An acceptor in a spherical valence band in an exchange field

The Luttinger parameters are γ₁ = 1 and γ₂ = γ₃ = 0.1. With spin-3/2 matrices J, in effective atomic units, H = 0.625p² − 0.1(p·J)² − J_z − 1/r. Enclose E, the lowest level with F_z = L_z + J_z = 1/2 and even parity, in the 3D continuum.

Bounds are rounded outwards (lower ones down, upper ones up). Gaps and percentages come from the printed numbers.

The bands' inverse masses are 0.8 and 1.2. At p = 0 the states J_z = 3/2, 1/2, −1/2, −3/2 have energies −1.5, −0.5, 0.5 and 1.5, so the lowest edge is E₀ = −1.5. The kinetic energy is ½p·Gp for a 12×12 matrix G, whose symmetric choice has eigenvalues 0.6 (×4), 1.1 (×6) and 1.5 (×2). The momenta commute, so 0.2iε_abc J_c can be added to G_ab for free, which makes them 0.8 (×10) and 2 (×2).

The kinetic energy is at least 0.4p², and the sector's lowest Coulomb level has n = 1, so E ≥ −1/(2·0.8·1²) − 1.5 ≥ −2.12500. From above, the trial function e^(−λr) with nℓ, m, spin = 1s, 0, 1/2 has ⟨H⟩ = 0.5λ² − λ − 0.5, and λ = 1 gives E ≤ −1.

To prove E ≥ ε, show that H − ε has no negative eigenvalue. For a share t of the kinetic energy, write H − ε = [t(p² + λ²)/2 − 1/r] + W. The bracket is diagonal in the Sturmians, which are Coulomb functions with the common exponent λ and ⟨1/r⟩ = 1. Its entries are tλn − 1, with n = radial nodes + ℓ + 1, so only the first few are negative. W is a sum of squares ‖Xψ‖². Projecting each Xψ on a few Sturmians can only lower it, and leaves a finite matrix (Bazley–Fox).

Take t = 0.79, λ = 1.2 and ε = −2.06881, so that W = ½p·(G − 0.79)p + diag(0.00001, 1.00001, 2.00001, 3.00001). Drop the last term, which is positive. Let c₁ to c₇ be ψ's coefficients on (nℓ, m, spin) = (1s, 0, 1/2), (2s, 0, 1/2), (3s, 0, 1/2), (3d, 2, −3/2), (3d, 1, −1/2), (3d, 0, 1/2), (3d, −1, 3/2). The bracket is nonnegative on all others, and on these it gives
  −0.052c₁² + 0.896c₂² + 1.844c₃² + 1.844c₄² + 1.844c₅² + 1.844c₆² + 1.844c₇².
Projected on n ≤ 2, the term in p·(G − t)p adds
  0.09450(c₁ − (√3/3)c₃ + (40√3/63)c₄ − (20√6/63)c₆ + (40√3/63)c₇)²
  + 0.2517(c₄ − 0.8257c₅ + 0.6581c₆ − 0.4540c₇)²
  + 0.01438(c₅ − 0.7078c₆ + 0.6646c₇)²
  + 0.01262(c₆ − 0.5477c₇)²
  + 0.009688(c₇)².
The sum has the diagonal 0.0425, 0.896, 1.88, 2.21, 2.03, 2.03, 2.03. Eliminating c₇ down to c₁ gives the pivots 2.03, 2.02, 2.02, 2.19, 1.87, 0.896, 0.029. With no negative pivots, E ≥ −2.06881.

Now every square is projected on n ≤ N + 1 and ℓ ≤ max ℓ + 1. The upper bound is Rayleigh–Ritz's on n ≤ N, with its own λ, and both are checked in interval arithmetic.
N | max ℓ | functions | λ | t | lower | upper | gap/binding | seconds, given λ
1 | 0 | 1 | 0.6 | 0.77 | −1.639 | −1.00 | 11 | 0.07
2 | 1 | 2 | 0.5 | 0.73 | −1.592 | −1.00 | 10 | 0.05
3 | 2 | 7 | 0.4 | 0.753 | −1.5603 | −1.5563 | 0.069 | 0.06
5 | 4 | 21 | 0.4 | 0.72 | −1.557939 | −1.557839 | 0.0017 | 0.06
7 | 5 | 39 | 0.4 | 0.72 | −1.557878 | −1.5578553 | 3.9e-4 | 0.07
10 | 6 | 82 | 0.4 | 0.72 | −1.5578653 | −1.55786115 | 7.2e-5 | 0.08
14 | 7 | 134 | 0.4 | 0.72 | −1.5578628 | −1.55786144 | 2.4e-5 | 0.1
20 | 8 | 260 | 0.4 | 0.72 | −1.55786195 | −1.557861513 | 7.6e-6 | 0.2
28 | 10 | 468 | 0.4 | 0.72 | −1.55786168 | −1.557861519 | 2.8e-6 | 0.6
34 | 12 | 682 | 0.4 | 0.72 | −1.557861611 | −1.557861520 | 1.6e-6 | 1
The binding energy obeys 0.057861520 ≤ E₀ − E ≤ 0.057861611, and relative gaps use its lower end. The earlier lower bounds fall short of the best upper one by 980% (heaviest mass) and 883% (the worked projection).

Keeping only the lowest angular momenta, at N = 14 and the same λ, with t searched afresh:
max ℓ | its weight in ψ at N = 34 (uncertified) | lower | upper
0 | 3.2e-4 | none found | −1.0000
2 | 0.9921 | −1.55837 | −1.55739
4 | 0.0075 | −1.5578669 | −1.5578578

The best Ritz function's moments (uncertified), with the first trial's in brackets, are ⟨1/r⟩ ≈ 0.117 (1.00), ⟨r⟩ ≈ 10.1 (1.50), ⟨p²⟩ ≈ 0.123 (1.00), ⟨J_z⟩ ≈ 1.50 (0.500) and ⟨J_z²⟩ ≈ 2.25 (0.250).

Varying the coefficient of −J_z:
coefficient of −J_z | E₀ | binding at least | at most
0 | 0 | 0.518710 | 0.518740
0.5 | −0.75 | 0.060254 | 0.060300
1 | −1.5 | 0.057861 | 0.057862
2 | −3 | 0.057712 | 0.057713
4 | −6 | 0.057657 | 0.057658

The sector's lowest level of H + gJ_z is concave in g, and its slope is the mean ⟨J_z⟩. So the chords between lower bounds at ±g and E ≤ −1.557861520 enclose that mean.
g | lower at g | lower at −g | mean ≥ | ≤
0.3 | −1.108105663 | −2.007783387 | 1.49918 | 1.49974
0.03 | −1.512873896 | −1.602850500 | 1.499587 | 1.499633
0.003 | −1.553362784 | −1.562360450 | 1.499578 | 1.499644